Cutting the cation of dibenz[a,c]anthracene into fragments: lower bounds in the Hubbard model

The neutral parent is C₂₂H₁₄, with the SMILES c1ccc2cc3c4ccccc4c4ccccc4c3cc2c1. Its 22 carbons, numbered in that order, have one π orbital each, and the 26 bonds are 1–2–…–22, 1–22, 4–21, 6–19, 7–12 and 13–18. The Hamiltonian is H = −t Σ hᵢⱼ + U Σ nᵢ↑nᵢ↓, where hᵢⱼ = Σσ (c†ᵢσ cⱼσ + h.c.) hops along a bond. Here t = 1 and U = 6, so energies are in units of t.

We bound E₀, the lowest energy of this finite lattice model with 21 π electrons, using interacting pieces of at most six atoms.

Bounds are rounded outwards (lower ones down, upper ones up). Gaps and percentages come from the printed numbers.

From above, the best determinant found gives −9.227 and a matrix-product state of bond dimension 300 gives E₀ ≤ −12.214, with a hopping energy of −20.5. For a lower bound, put xᵢ = nᵢ − 1 and qᵢ = xᵢ²/2. Since Σxᵢ = −1, the on-site terms equal 6Σqᵢ − 3, and any multiple μ(Σxᵢ + 1) can be subtracted. If H is cut into pieces, E₀ is at least the sum of their lowest eigenvalues, each taken over all electron numbers N and spins S (Anderson's bound).

Start with the stars (an atom and its neighbours). Each term is shared equally among those of the 22 pieces that contain it. Here μ = −1.8, which leaves a constant of −1.2. Like pieces share a row.

piece | how many | N, S | energy ≥
−0.5(h₁₂ + h₂₃) + 2(q₁ + q₂ + q₃) + 0.6(x₁ + x₂ + x₃) | 6 | 3, 1/2 | −0.6181
−0.5(h₁,₂₂ + h₂₁,₂₂) + 2(q₁ + q₂₂) + 1.5q₂₁ + 0.6(x₁ + x₂₂) + 0.45x₂₁ | 6 | 3, 1/2 | −0.6516
−0.5(h₃₄ + h₄₅ + h₄,₂₁) + 2(q₃ + q₅) + 1.5(q₄ + q₂₁) + 0.6(x₃ + x₅) + 0.45(x₄ + x₂₁) | 2 | 4, 1 | −0.9106
−0.5(h₄₅ + h₅₆) + 1.5(q₄ + q₆) + 2q₅ + 0.45(x₄ + x₆) + 0.6x₅ | 2 | 2, 0 | −0.6949
−0.5(h₅₆ + h₆₇ + h₆,₁₉) + 2q₅ + 1.5(q₆ + q₇ + q₁₉) + 0.6x₅ + 0.45(x₆ + x₇ + x₁₉) | 6 | 3, 1/2 | −0.9407

So E₀ ≥ −1.2 − 6×0.6181 − 6×0.6516 − 2×0.9106 − 2×0.6949 − 6×0.9407 = −17.6734. The pieces' ground states disagree: ⟨h₅₆⟩ is 0.73 in {5, 6, 7, 19} but 1.24 in {4, 5, 6} (the symmetry-averaged trial state has 0.85), and ⟨q₄⟩ is 0.070 in {4, 20, 21, 22} but 0.215 in {4, 5, 6} (the trial state has 0.099). Moving a little of a term to the piece where it contributes the higher energy raises the sum.

The next table tunes the shares, then adds a free-electron piece that spans the whole graph (its minimum is −Σ|one-electron levels|), and then lets overlapping pieces trade terms Sᵢ·Sⱼ, xᵢxⱼ and longer hops that cancel in the sum. Each entry has its own tuned μ.

pieces | how many | atoms in each | equal | tuned | free piece | trades | gap/hopping energy | seconds
bonds | 26 | 2 | −28.91 | −28.78 | −24.12 | −24.12 | 58% | 2.0
stars | 22 | 3–4 | −17.68 | −15.89 | −15.89 | −15.82 | 18% | 3.3
connected triples | 38 | 3 | −19.62 | −18.24 | −18.21 | −18.00 | 28% | 5.0
hexagons | 5 | 6 | −15.66 | −15.50 | −15.50 | −15.47 | 16% | 16
connected sets of four | 65 | 4 | −19.18 | −15.35 | −15.35 | −15.07 | 14% | 47
bonds with all their neighbours | 26 | 4–6 | −17.15 | −14.75 | −14.75 | −14.47 | 11% | 69

For the bonds with all their neighbours, the three steps remove 49%, 0% and 6% of the equal shares' gap. The connected sets of four end above the hexagons, although the latter have up to six atoms.

Here is a whole certificate on the hexagons, with the shares from the column “tuned” rounded. Here μ = −1.8, which leaves a constant of −1.2. Copies are images under the twofold symmetry of H. A piece's slack is its mean in the symmetry-averaged trial state less its bound.

piece | copies | N, S | energy ≥ | slack
−(h₁₂ + h₁,₂₂ + h₂₃ + h₃₄ + h₂₁,₂₂) − 0.6h₄,₂₁ + 6(q₁ + q₂ + q₃ + q₂₂) + 3.3(q₄ + q₂₁) + 1.8(x₁ + x₂ + x₃ + x₂₂) + 1.1(x₄ + x₂₁) | 1 | 5, 1/2 | −2.766 | 0.336
−(h₄₅ + h₅₆ + h₁₉,₂₀ + h₂₀,₂₁) − 0.4h₄,₂₁ − 0.3h₆,₁₉ + 2.7(q₄ + q₂₁) + 6(q₅ + q₂₀) + 2.6(q₆ + q₁₉) + 0.7(x₄ + x₂₁) + 1.8(x₅ + x₂₀) + 0.6(x₆ + x₁₉) | 1 | 6, 0 | −2.740 | 0.760
−(h₆₇ + h₁₂,₁₃ + h₁₈,₁₉) − 0.7h₆,₁₉ − 0.6(h₇,₁₂ + h₁₃,₁₈) + 3.4(q₆ + q₁₂ + q₁₃ + q₁₉) + 3.5(q₇ + q₁₈) + 1.2(x₆ + x₁₉) + 0.9(x₇ + x₁₂ + x₁₃ + x₁₈) | 1 | 6, 0 | −3.188 | 1.410
−(h₇₈ + h₈₉ + h₉,₁₀ + h₁₀,₁₁ + h₁₁,₁₂) − 0.4h₇,₁₂ + 2.5q₇ + 6(q₈ + q₉ + q₁₀ + q₁₁) + 2.6q₁₂ + 0.9(x₇ + x₁₂) + 1.8(x₈ + x₉ + x₁₀ + x₁₁) | 2 | 5, 1/2 | −2.809 | 0.396

So E₀ ≥ −1.2 − 2.766 − 2.740 − 3.188 − 2×2.809 = −15.512. The slacks of all copies add up to 3.298, which is this certificate's gap, and 43% of that lies in the piece on {6, 7, 12, 13, 18, 19}. The best entry in the table of all the cuts gives −14.47 ≤ E₀ ≤ −12.214.